Effective mass along ∇x from the ground state's density, in a tetragonal lattice with space group P4₁

In the infinite continuum, H = −∇² + (∇²√ρ)/√ρ has ground state √ρ, where

ρ = 1 + 0.4 C₁ − 0.2 C₂
C₁ = sin x sin z − sin y cos z
C₂ = sin(x + y) cos z − sin(x − y) sin z

The coordinates are the phases of the reciprocal basis vectors, in which ∇² = ∂x² + ∂y² + 1.5∂z². For small k along ∇x the lowest band is φ|k|². Bound φ = m/m*, which is also a mean-field condensate's superfluid fraction at this density.

Bounds are rounded outwards (lower ones down, upper ones up). Percentages come from the printed numbers.

For periodic u, the state √ρ exp(iκ(x + u)) has energy κ²J, where J = ⟨ρ|∇(x + u)|²⟩ is a mean over the cell. The best u is exact to order κ², so φ = min J. Subdividing the cell proves 0.31 ≤ ρ ≤ 1.69, so φ ≥ 0.31. By Cauchy–Schwarz, any conserved current also gives a lower bound. A uniform one gives φ ≥ 1/⟨1/ρ⟩ ≥ 0.88, and straight streamlines (Leggett) the mean of each line's harmonic mean, φ ≥ 0.93. At fixed x, ρ averages to 1, so no u(x) improves on φ ≤ 1.

Any u has a residual r = ∇·ρ∇(x + u), and correcting it would lower J by exactly ⟨r (−∇·ρ∇)⁻¹ r⟩. Replacing ρ there by its extremes puts the minimum between J − R/0.31 and J − R/1.69, where R = ⟨r (−∇²)⁻¹ r⟩. These 25 waves are needed, with −∇²f = tf:

wave | t | mean square
f₁ = cos x sin z | 2.5 | 1/4
f₂ = cos(x + y) cos z | 3.5 | 1/4
f₃ = cos(x − y) sin z | 3.5 | 1/4
f₄ = sin x | 1 | 1/2
f₅ = sin y | 1 | 1/2
f₆ = sin 2x | 4 | 1/2
f₇ = sin(2x − y) | 5 | 1/2
f₈ = sin(x + 2y) | 5 | 1/2
f₉ = sin x sin 2z | 7 | 1/4
f₁₀ = sin x cos 2z | 7 | 1/4
f₁₁ = sin y sin 2z | 7 | 1/4
f₁₂ = sin y cos 2z | 7 | 1/4
f₁₃ = sin(2x + 2y) | 8 | 1/2
f₁₄ = sin(2x − 2y) | 8 | 1/2
f₁₅ = sin(x + y) sin 2z | 8 | 1/4
f₁₆ = sin(x − y) sin 2z | 8 | 1/4
f₁₇ = sin 2x sin 2z | 10 | 1/4
f₁₈ = sin 2x cos 2z | 10 | 1/4
f₁₉ = sin 2y sin 2z | 10 | 1/4
f₂₀ = sin(2x + y) sin 2z | 11 | 1/4
f₂₁ = sin(2x − y) cos 2z | 11 | 1/4
f₂₂ = sin(x + 2y) cos 2z | 11 | 1/4
f₂₃ = sin(x − 2y) sin 2z | 11 | 1/4
f₂₄ = sin(2x + 2y) cos 2z | 14 | 1/4
f₂₅ = sin(2x − 2y) cos 2z | 14 | 1/4

∇x·∇C₁ = f₁ and ∇x·∇C₂ = f₂ − f₃. So u = 0 has r = 0.4 f₁ − 0.2 f₂ + 0.2 f₃ and R = 0.4²×(1/4)/2.5 + 0.2²×(1/4)/3.5 + 0.2²×(1/4)/3.5 ≈ 0.021714, giving 0.929 ≤ φ ≤ 0.988, which gains nothing from below. Next vary u in f₁, f₂ and f₃.

−∇·(C₁∇f₁) = (1/2) f₆ − f₁₅ + f₁₆ − (5/4) f₁₈
−∇·(C₂∇f₁) = −(1/2) f₇ + (3/4) f₁₁ − (3/4) f₁₂ + (5/4) f₂₀ + (5/4) f₂₁
−∇·(C₁∇f₂) = (1/4) f₄ − (3/4) f₈ + f₁₀ − f₁₁ + (3/2) f₂₀ − (3/2) f₂₂
−∇·(C₂∇f₂) = f₁₃ − (5/4) f₁₇ + (5/4) f₁₉ + (7/4) f₂₄
−∇·(C₁∇f₃) = (1/4) f₅ + (3/4) f₇ − f₉ − f₁₂ − (3/2) f₂₁ + (3/2) f₂₃
−∇·(C₂∇f₃) = −f₁₄ + (5/4) f₁₇ + (5/4) f₁₉ + (7/4) f₂₅

With coefficients c₁, c₂ and c₃, J = 1 − 0.2 c₁ + 0.1 c₂ − 0.1 c₃ + 0.625 c₁² + 0.875 c₂² + 0.875 c₃². Near its minimum, u = 0.16 f₁ − 0.06 f₂ + 0.06 f₃ has J ≈ 0.97830 and
r = 0.01 f₂ − 0.01 f₃ + 0.006 f₄ − 0.006 f₅ − 0.032 f₆ − 0.034 f₇ − 0.018 f₈ + 0.024 f₉ + 0.024 f₁₀ − 0.012 f₁₃ − 0.012 f₁₄ + 0.064 f₁₅ − 0.064 f₁₆ + 0.03 f₁₇ + 0.08 f₁₈ + 0.076 f₂₀ + 0.076 f₂₁ − 0.036 f₂₂ − 0.036 f₂₃ − 0.021 f₂₄ + 0.021 f₂₅.
Then R ≈ 0.00116 (its largest parts being 14% from f₁₈, 11% from f₂₀ and 11% from f₂₁), so 0.9745 ≤ φ ≤ 0.9777. The best u has the symmetry of ∇x·∇ρ, and all such waves up to a cutoff give:

symmetrized waves in u | J ≤ | φ ≥ | φ ≤ | width/(1 − φ) | time
14 with t ≤ 3.5 | 0.9783 | 0.9747 | 0.9777 | 13% | 1 ms
32 with t ≤ 6.5 | 0.9780 | 0.9752 | 0.9775 | 10% | 1 ms
76 with t ≤ 11.5 | 0.97709 | 0.97683 | 0.97705 | 0.96% | 2 ms
174 with t ≤ 21.5 | 0.977016 | 0.976949 | 0.977004 | 0.24% | 3 ms
386 with t ≤ 37.5 | 0.9769911 | 0.9769867 | 0.9769903 | 0.016% | 13 ms

So 1.0235516 ≤ m*/m ≤ 1.0235554. Second order in ρ − 1 gives 1 − 0.021714, which is provably too high, by about 5.6% of 1 − φ. Along ∇z, φ lies in [0.9394, 0.9395], so that direction is heavier.

Changing the modulation gives:

ρ | second order | certified φ
1 + 0.2 C₁ − 0.1 C₂ | 0.9946 | [0.9944, 0.9945]
1 − 0.2 C₂ | 0.9943 | [0.9942, 0.9943]
1 + 0.4 C₁ | 0.9840 | [0.9834, 0.9835]